20 bosons in a tilted double well with repulsion: bounds from sums of squares

20 bosons share two modes, with hopping 1.25, energy offset 2 and on-site interaction U = 1. S_z is half the population difference, and a constant is dropped. On the 21 states of S = 10, with [S_x, S_y] = iS_z,
H = S_z² − 2.5 S_x + 2 S_z.
Bound the lowest eigenvalue E.

Bounds are rounded outwards (lower ones down, upper ones up). Gaps and percentages come from the printed numbers, unless stated otherwise.

A coherent state along the unit vector n has ⟨S_x²⟩ = 95 n_x² + 5, so ⟨H⟩ = 95 n_z² − 25 n_x + 20 n_z + 5. At n = (√0.9919, 0, −0.09), E ≤ −20.92. At the unrounded minimum the curvatures of ⟨H⟩/S are 2.511 and 21.35, so harmonic fluctuations would lower its −20.930 by (√21.35 − √2.511)²/4, to −23.234 (uncertified). With m the projection on the unrounded best n, the states m = 9 and 8 lie 11.9 and 22.9 above m = 10, and |⟨10|H|8⟩| ≈ 6.83. Mixing m ≥ 8 gives E ≤ −22.816, m ≥ 6 gives E ≤ −23.254, m ≥ 2 gives E ≤ −23.392 and m ≥ −6 gives E ≤ −23.399.

Berezin–Lieb. H is an integral over coherent-state projectors, which resolve the identity, of a function found by S_x → 11 n_x and S_x² → 11·11.5 n_x² − 5.5. So E is at least that function's minimum on the sphere. The function is 126.5 n_z² − 27.5 n_x + 22 n_z − 5.5. Adding 13.915 (n² − 1) and completing squares, E ≥ −5.5 − 13.915 − 13.75²/13.915 − 11²/140.415 ≥ −33.87.

Real squares. Adding 0.12 times the Casimir S_x² + S_y² + S_z² = 110 gives H + 13.2 = 0.12 S_x² + 0.12 S_y² + 1.12 S_z² − 2.5 S_x + 2 S_z. Completing each square, E ≥ −13.2 − 1.25²/0.12 − 1²/1.12 ≥ −27.12. Equality would need the sharp values S_x ≈ 10.4, S_y = 0 and S_z ≈ −0.893, against ΔS_y ΔS_z ≥ |⟨S_x⟩|/2 ≈ 5.2.

Complex squares are positive too, and bring in the commutators:
A = 0.111 S_x − 0.003 iS_y − 1.0745, A†A = 0.012321 S_x² + 0.000009 S_y² − 0.238539 S_x + 0.000333 S_z + 1.15455025,
B = 1.111 S_z − 0.351 iS_y + 0.9985, B†B = 0.123201 S_y² + 1.234321 S_z² − 0.389961 S_x + 2.218667 S_z + 0.99700225.
With 0.111 times the Casimir,
H + 12.21 = 0.111 S_x² + 0.111 S_y² + 1.111 S_z² − 2.5 S_x + 2 S_z = A†A/0.111 + B†B/1.111 + r S_y² − 1.0745²/0.111 − 0.9985²/1.111,
where r = 0.111 − 0.003²/0.111 − 0.351²/1.111 ≈ 2.7×10⁻⁵ > 0. So E ≥ −12.21 − 1.0745²/0.111 − 0.9985²/1.111 ≥ −23.51.

Diagonalization gives E ≤ −23.39912, which is about 2.47 below the best coherent state's −20.930. Gaps are shares of that 2.47. The ground state's unrounded moments give ⟨A†A/0.111⟩ ≈ 0.097, ⟨B†B/1.111⟩ ≈ 0.012 and ⟨r S_y²⟩ ≈ 0.00038. The harmonic estimate is too high by 6.7%. The best sums of squares of polynomials of degree d in the spin give these bounds, beside the (uncertified) moments of their dual solutions. Each row has its own certificate, which isn't printed, so d = 1 can beat the rounded squares above.
d | operators | E ≥ | gap | ⟨S_x²⟩ | ⟨S_y²⟩ | ⟨S_z²⟩ | ⟨S_x⟩ | ⟨S_z⟩ | time
1 | 4 | −23.50787 | 4.4% | 92.49 | 15.18 | 2.33 | 9.62 | −0.90 | 30 ms
2 | 9 | −23.39928 | 0.0065% | 93.44 | 14.11 | 2.45 | 9.62 | −0.90 | 50 ms
exact | – | −23.39913 | – | 93.44 | 14.11 | 2.45 | 9.62 | −0.90 | –

For other spins, with the linear terms multiplied by S/10, the energy, that scale and each method's gap are below. The row S = 10 uses the figures above, and the others unrounded ones.
S | E ≤ | scale | Berezin–Lieb | real squares | d = 1 | d = 2
5/2 | −0.99 | 0.619 | 483% | 147% | 16% | 1.0%
5 | −5.22 | 1.23 | 444% | 150% | 8.6% | 0.062%
10 | −23.39 | 2.47 | 424% | 151% | 4.4% | 0.0065%
20 | −98.57 | 4.94 | 414% | 151% | 2.2% | ≤0.01%
40 | −404.25 | 9.88 | 408% | 151% | 1.1% | ≤0.01%